Barta's bound for the Heisenberg model on an 11-site fragment of the simple cubic lattice

For 11 spins 1/2, H = Σ Sᵢ·Sⱼ over 16 bonds: 1–2, 1–4, 1–7, 2–3, 2–5, 2–8, 3–6, 3–9, 4–5, 4–10, 5–6, 6–11, 7–8, 7–10, 8–9, 9–11. Bound the lowest energy E with total Sᶻ = 1/2, and the step from E to the lowest energy with Sᶻ = 3/2.

Bounds are rounded outwards (lower ones down, upper ones up) unless marked “about”. Errors and the step's range come from the printed bounds.

Rotating the sublattice {2,4,6,7,9} by π about z (Marshall) makes every exchange element −1/2, so E ≥ min Hψ/ψ for any ψ > 0 on the 462 configurations with 5 spins down. By Lieb–Mattis the ground state has spin (6 − 5)/2 = 1/2, so E is its energy. If a counts antiparallel bonds, ψ = 1 has Hψ/ψ = 4 − a. As a is at most 16 and averages 16×2×5×6/(11×10) = 96/11, −12 ≤ E ≤ −4.727.

Take ψ = tᵃ with t = 1.31. Exchanging an antiparallel bond's spins adds −½t^(the change in a) to the diagonal energy. The worst configuration at each a:
a | configurations | down spins of the worst | Hψ/ψ
16 | 1 | {2,4,6,7,9} | −4 − ½(4t⁻³ + 8t⁻⁴ + 4t⁻⁵) ≥ −6.767
14 | 2 | {1,3,5,8,10} | −3 − ½(4t⁻² + 2t⁻³ + 4t⁻⁴ + 4t⁻⁵) ≥ −5.808
13 | 10 | {1,2,6,9,10} | −2.5 − ½(2 + 4t⁻¹ + 2t⁻² + 3t⁻³ + 2t⁻⁴) ≥ −6.617
12 | 20 | {2,3,4,6,7} | −2 − ½(t⁴ + t + t⁻¹ + 2t⁻² + 4t⁻³ + 3t⁻⁴) ≥ −6.491
11 | 36 | {1,4,6,7,9} | −1.5 − ½(t⁵ + 2 + 2t⁻¹ + 4t⁻² + 2t⁻³) ≥ −6.803
10 | 74 | {1,2,3,10,11} | −1 − ½(2t³ + 4 + 4t⁻¹) ≥ −6.775
9 | 108 | {1,2,3,6,10} | −0.5 − ½(t⁴ + t³ + 2t + 3 + 2t⁻¹) ≥ −6.670
8 | 101 | {1,2,3,6,7} | −½(2t⁴ + 4t + 2) ≥ −6.565
7 | 60 | {2,3,5,6,10} | 0.5 − ½(t⁴ + 3t³ + t² + t + t⁻¹) ≥ −6.240
6 | 36 | {1…5} | 1 − ½(t⁵ + t⁴ + t³ + 2t² + 1) ≥ −5.742
5 | 10 | {4,5,6,10,11} | 1.5 − ½(t⁵ + 2t⁴ + 2t³) ≥ −5.623
4 | 4 | {1,4,5,7,10} | 2 − ½(t⁴ + t³ + t² + t) ≥ −2.110
So E ≥ −6.803. Raising t worsens the row a = 11, and lowering it a = 16. Numerically, those values of a hold 15% and 21% of the true state's weight.

For comparison, H is the sum of the stars of 3 and 4 bonds around {2,4,6,7,9}, with the minima −(3 + 2)/4 and −(4 + 2)/4, so E ≥ −4×1.25 − 1.5 = −6.5.

The eigenvector certifies −6.16894 ≤ E ≤ −6.16893. Barta's and Rayleigh's bounds, each optimized, with parameters counted after symmetry and errors relative to that upper end:
  tᵃ (1 parameter): −6.791 (10%) and −5.964 (3.3%)
  a factor per bond and site (9 parameters): −6.537 (6.0%) and −6.035 (2.2%)
  + pairs at distance 2 (17 parameters): −6.441 (4.4%) and −6.123 (0.74%)
  + all pairs (19 parameters): −6.405 (3.8%) and −6.126 (0.70%)
Rayleigh's best t is about 1.394, and at its unrounded value Barta's bound is about −7.7.

With 4 spins down, such functions give [−5.431, −5.2]. So by them alone the step lies between −5.431 + 6.126 = 0.695 and −5.2 + 6.405 = 1.205. That sector's eigenvector certifies [−5.21122, −5.21121], and the two eigenvectors narrow the difference to [0.95771, 0.95773].